Ising model on the centred rectangular lattice, with J₁, J₃, J₄ and h

The infinite centred rectangular lattice consists of the integer points (x, y) with x + y even, with metric R² = x² + 2y². Each site has a spin σ = ±1, and H = Σ J σᵢσⱼ − Σ h σᵢ, counting each pair once, with couplings labelled by symmetry class.

class | R² | example | pairs per site
1 | 3 | (0,0) to (1,1) | 2
3 | 8 | (0,0) to (0,2) | 1
4 | 11 | (0,0) to (3,1) | 2

Bound the ground-state energy per site, E₀, for (J₁, J₃, J₄, h) = (3, 1, 1, 13), (−5, 1, 3, 1), (3, 2, −1, 5), (−5, 5, 3, 5), (5, 2, −1, 19), (−6, 4, 2, 1), (2, 2, 1, 2), (−3, 1, −1, 1) and (3, −1, −1, 5).

With spatial averages M = ⟨σ⟩ and C = ⟨σᵢσⱼ⟩, the energy per site is E = 2J₁C₁ + J₃C₃ + 2J₄C₄ − hM. An inequality that holds in every state of a small cluster can be averaged over all the cluster's symmetry images. That makes it a linear constraint on these moments in any configuration, periodic or not. Below, a, b, c, … are the values on a cluster's sites, in order, and brackets give the classes of their pairs. Each step adds a constraint that the last optimum violates, and minimizes E again. The steps were picked from a wider search, with the final certificate known.

For (3, 1, 1, 13), E = −13M + 6C₁ + C₃ + 2C₄. Term by term, E ≥ −22 at the moments (M, C₁, C₃, C₄) = (1, −1, −1, −1).
On the pair a (0,0), b (1,1) [in class 1], L₁ = ⟨(1−a)(1−b)⟩ = 1 − 2M + C₁ ≥ 0. It was −2 at the last optimum; now linear programming gives E ≥ −10 at (1, 1, −1, −1).
On (0,0), (3,1) [in class 4], L₂ = ⟨(1−a)(1−b)⟩ = 1 − 2M + C₄ ≥ 0. It was −2; now E ≥ −9 at (0, −1, −1, −1).
On the triangle a (0,0), b (1,1), c (0,2) [ab, bc in class 1; ac in 3], ⟨(a+b+c)²⟩ = 3 + 4C₁ + 2C₃ ≥ 1, as the sum is odd, so L₃ = 1 + 2C₁ + C₃ ≥ 0. It was −2; now E ≥ −15/2 at (1/2, 0, −1, 0).
On (0,0), (0,2) [in class 3], L₄ = ⟨(1−a)(1−b)⟩ = 1 − 2M + C₃ ≥ 0. It was −1; now E ≥ −22/3 at (1/3, −1/3, −1/3, −1/3).
The certificate is E + 22/3 = (13/3)L₁ + 2L₂ + (5/6)L₃ + (1/6)L₄, in which no term is negative. From above, a search of periodic cells suggests σ = −1 only where y ≡ 0 mod 3 (3-site cell). Per cell 4 of 6, 2 of 3 and 4 of 6 pairs are antiparallel, which matches the optimum, so E₀ = −22/3.
Relative to the ordering energy (a uniformly random configuration’s energy minus this one’s), 22/3, the gap went 200%, 36%, 23%, 2.3%, 0, and dropping one constraint reopens it to 118% (L₁), 18% (L₂), 23% (L₃) or 2.3% (L₄). For general couplings the multipliers are (2J₁ − 2J₃ − 4J₄ + h)/3 on L₁, 2J₄ on L₂, (4J₁ + 2J₃ + 4J₄ − h)/6 on L₃ and (4J₃ + h − 4J₁ − 4J₄)/6 on L₄. Varying h alone, the proof holds for 12 ≤ h ≤ 18. Below 12 the structure is beaten by σ = −1 only where x ≡ 0 mod 2 (2-site cell), with moments (0, −1, 1, −1). Above 18 it is beaten by σ = +1 everywhere, with moments (1, 1, 1, 1).

For (−5, 1, 3, 1), E = −M − 10C₁ + C₃ + 6C₄. With L₁ to L₄, E ≥ −17 at (0, 1, −1, −1).
On (0,0), (3,1), (0,2) [ac in 3; ab, bc in 4], (a+b+c)² ≥ 1 gives L₅ = 1 + C₃ + 2C₄ ≥ 0. It was −2; now E ≥ −15 at (0, 1, 1, −1).
On the parallelogram a (2,0), b (1,1), c (0,0), d (−1,1) [ab, bc, cd in 1; da in 4], one of a = b, b = c, c = d, d ≠ a must fail. Their failure rates obey 3(1 − C₁)/2 + (1 + C₄)/2 ≥ 1, or L₆ = 2 − 3C₁ + C₄ ≥ 0. It was −2; now E ≥ −25/3 at (0, 1/3, 1, −1).
The certificate is E + 25/3 = (1/2)L₂ + L₅ + (10/3)L₆ + (1/6)(1 + C₄). Take σ = −1 only where x ≡ 0, 1, 2 mod 6 (6-site cell). Per cell 4 of 12, 0 of 6 and 12 of 12 pairs are antiparallel, which matches the optimum, so E₀ = −25/3.
Relative to the ordering energy, 25/3, the gap went 104%, 80%, 0, and dropping one constraint reopens it to 8.0% (L₂), 24% (L₅) or 80% (L₆). As M = −(1/2)L₂ + (1/2)(1 + C₄), any configuration within ε of E₀ has −ε ≤ M ≤ 3ε.

For (3, 2, −1, 5), E = −5M + 6C₁ + 2C₃ − 2C₄. With L₁ to L₆, E ≥ −19/3 at (1/3, −1/3, −1/3, 1).
On the sites of L₅, (a−b+c)² ≥ 1 gives L₇ = 1 + C₃ − 2C₄ ≥ 0. It was −4/3; now E ≥ −6 at (0, −1, 1, 1).
On the parallelogram a (2,0), b (−1,1), c (0,0), d (1,1) [bc, cd, da in 1; ab in 4], one of a = b, b ≠ c, c ≠ d, d ≠ a must fail. Their failure rates obey (1 − C₄)/2 + 3(1 + C₁)/2 ≥ 1, or L₈ = 2 + 3C₁ − C₄ ≥ 0. It was −2; now E ≥ −21/4 at (1/4, −1/2, 0, 1/2).
On a (0,0), b (2,0), c (−1,1), d (1,1), e (0,2), f (1,3) [ac, ad, bd, ce, de, ef in 1; ab, cd in a further class 2, with R² = 4; ae, df in 3; bc in 4; be, cf in a further class 5, with R² = 12; af, bf in a further class 7, with R² = 19], ⟨(a−b+c+d+e+f−1)²⟩ = 7 − 8M + 8C₁ + 4C₃ − 2C₄ ≥ 1, so L₉ = 3 − 4M + 4C₁ + 2C₃ − C₄ ≥ 0. It was −1/2; now E ≥ −53/11 at (3/11, −5/11, 3/11, 7/11).
On a (1,−1), b (−2,0), c (0,0), d (2,0), e (1,1), add these lines, whose means follow the arrows:
  b − d − 2(a + c + e) → −6M
  2(ac + ce) + ad + de → 6C₁
  2ae → 2C₃
  −(ab + be) → −2C₄
  cd − bc → 0, in class 2
Over 2⁵ states the least sum is −4, so L₁₀ = 2 − 3M + 3C₁ + C₃ − C₄ ≥ 0. It was −6/11; now E ≥ −4 at (0, −1/2, 0, 1/2).
The certificate is E + 4 = (1/4)L₃ + (1/12)L₇ + (1/6)L₈ + (5/3)L₁₀. Take σ = −1 only where 3x − y ≡ 0, 2 mod 8 (4-site cell). Per cell 6 of 8, 2 of 4 and 2 of 8 pairs are antiparallel, which matches the optimum, so E₀ = −4.
Relative to the ordering energy, 4, the gap went 58%, 50%, 31%, 20%, 0, and dropping one constraint reopens it to 5.0% (L₃), 2.8% (L₇), 8.3% (L₈) or 20% (L₁₀). The simpler choice of σ = −1 only where y ≡ 0 mod 3 (3-site cell) has moments (1/3, −1/3, −1/3, −1/3), so the certificate's nonzero terms are L₇ = 4/3 and L₈ = 4/3, and it lies (1/12)·(4/3) + (1/6)·(4/3) = 1/3 above the lower bound.

For (−5, 5, 3, 5), E = −5M − 10C₁ + 5C₃ + 6C₄. With L₁ to L₁₀, E ≥ −35/3 at (0, 2/3, −1, 0).
On the sites of L₃, (a−b+c)² ≥ 1 gives L₁₁ = 1 − 2C₁ + C₃ ≥ 0. It was −4/3; now E ≥ −37/4 at (1/4, 1/2, 0, −1/2).
On a (0,0), b (2,0), c (1,1), d (3,1), e (0,2), add:
  c − (a + d + e) → −2M
  −(ac + bc + bd + ce) → −4C₁
  ae → C₃
  ad + de → 2C₄
Over 2⁵ states the least sum is −3, so L₁₂ = 3 − 2M − 4C₁ + C₃ + 2C₄ ≥ 0. It was −1/2; now E ≥ −26/3 at (1/3, 1/3, −1/3, −1/3).
The certificate is E + 26/3 = (4/3)L₂ + (7/6)L₅ + (8/3)L₁₁ + (7/6)L₁₂. Take σ = −1 only where x − y ≡ 0 mod 3 (3-site cell). Per cell 2 of 6, 2 of 3 and 4 of 6 pairs are antiparallel, which matches the optimum, so E₀ = −26/3.
Relative to the ordering energy, 26/3, the gap went 35%, 6.7%, 0, and dropping one constraint reopens it to 27% (L₅), 15% (L₁₁) or 6.7% (L₁₂). Dropping just L₂ costs nothing. For general couplings the multipliers are (2J₁ + 2J₃ − 2J₄ + 2h)/3 on L₂, (2J₁ + 2J₃ + 4J₄ − h)/6 on L₅, (J₁ + 4J₃ − 4J₄ + h)/3 on L₁₁ and (4J₄ − 4J₁ − 4J₃ − h)/6 on L₁₂. Varying J₃ alone, the proof holds for 3 ≤ J₃ ≤ 27/4. Below 3 the structure is beaten by σ = −1 only where x − y ≡ 0, 2 mod 8 (4-site cell), with moments (0, 1/2, 0, −1/2).

For (5, 2, −1, 19), E = −19M + 10C₁ + 2C₃ − 2C₄. With L₁ to L₁₂, E ≥ −21/2 at (1/2, 0, 0, 1/2).
The certificate is E + 21/2 = (31/4)L₁ + (5/8)L₄ + (5/8)L₇ + (3/4)L₁₀. Take σ = −1 only where 3x − y ≡ 0 mod 8 (4-site cell). Per cell 4 of 8, 2 of 4 and 2 of 8 pairs are antiparallel, which matches the optimum, so E₀ = −21/2.
Relative to the ordering energy, 21/2, dropping one constraint reopens the gap to 49% (L₁), 4.8% (L₄), 4.8% (L₇) or 2.0% (L₁₀). For general couplings the multipliers are (3h − 4J₁ − 6J₃ − 6J₄)/4 on L₁, (6J₃ + 6J₄ + h − 4J₁)/8 on L₄, (h − 4J₁ − 2J₃ − 10J₄)/8 on L₇ and (4J₁ + 2J₃ + 2J₄ − h)/4 on L₁₀. Varying h alone, the proof holds for 14 ≤ h ≤ 22. Below 14 the structure is beaten by σ = −1 only where y ≡ 0 mod 3 (3-site cell), with moments (1/3, −1/3, −1/3, −1/3). Above 22 it is beaten by σ = +1 everywhere, with moments (1, 1, 1, 1).

For (−6, 4, 2, 1), E = −M − 12C₁ + 4C₃ + 4C₄. With L₁ to L₁₂, E ≥ −8 at (0, 1/2, 0, −1/2).
The certificate is E + 8 = (3/4)L₅ + (3/2)L₆ + (11/4)L₁₁ + (1/2)L₁₂. Take σ = −1 only where x − y ≡ 0, 2 mod 8 (4-site cell). Per cell 2 of 8, 2 of 4 and 6 of 8 pairs are antiparallel, which matches the optimum, so E₀ = −8.
Relative to the ordering energy, 8, dropping one constraint reopens the gap to 13% (L₅), 38% (L₆), 46% (L₁₁) or 3.1% (L₁₂). As M = (1/4)L₅ + (1/2)L₆ + (1/4)L₁₁ − (1/2)L₁₂, any configuration within ε of E₀ has −ε ≤ M ≤ (1/3)ε.

For (2, 2, 1, 2), E = −2M + 4C₁ + 2C₃ + 2C₄. With L₁ to L₁₂, E ≥ −4 at (0, −1, 1, −1).
The certificate is E + 4 = L₁ + (3/2)L₃ + (1/2)L₅ + (1 + C₄). Take σ = −1 only where x ≡ 0 mod 2 (2-site cell). Per cell 4 of 4, 0 of 2 and 4 of 4 pairs are antiparallel, which matches the optimum, so E₀ = −4.
Relative to the ordering energy, 4, dropping one constraint reopens the gap to 10% (L₃). Dropping just L₁ or L₅ costs nothing. The simpler choice of σ = +1 everywhere has moments (1, 1, 1, 1), so the certificate's nonzero terms are L₃ = 4, L₅ = 4 and 1 + C₄ = 2, and it lies (3/2)·4 + (1/2)·4 + 2 = 10 above the lower bound.

For (−3, 1, −1, 1), E = −M − 6C₁ + C₃ − 2C₄. With L₁ to L₁₂, E ≥ −8 at (1, 1, 1, 1).
The certificate is E + 8 = (1/2)L₄ + (1/2)L₇ + 6(1 − C₁) + (1 − C₄). Take σ = +1 everywhere. Per cell 0 of 2, 0 of 1 and 0 of 2 pairs are antiparallel, which matches the optimum, so E₀ = −8.
As C₃ = 1 + L₇ − 2(1 − C₄), and C₃ ≤ 1 always, any configuration within ε of E₀ has 1 − 2ε ≤ C₃ ≤ 1.

For (3, −1, −1, 5), E = −5M + 6C₁ − C₃ − 2C₄. With L₁ to L₁₂, E ≥ −20/3 at (1/3, −1/3, 1, 1).
The certificate is E + 20/3 = (5/2)L₁ + (7/6)L₈ + (1 − C₃) + (5/6)(1 − C₄). Take σ = −1 only where x ≡ 0 mod 3 (3-site cell). Per cell 4 of 6, 0 of 3 and 0 of 6 pairs are antiparallel, which matches the optimum, so E₀ = −20/3.
Relative to the ordering energy, 20/3, dropping one constraint reopens the gap to 10% (L₈). Dropping just L₁ costs nothing. The simpler choice of σ = −1 only where x ≡ 0 mod 2 (2-site cell) has moments (0, −1, 1, −1), so the certificate's nonzero term is 1 − C₄ = 2, and it lies (5/6)·2 = 5/3 above the lower bound.

The searches whose results were kept took 0.5 s.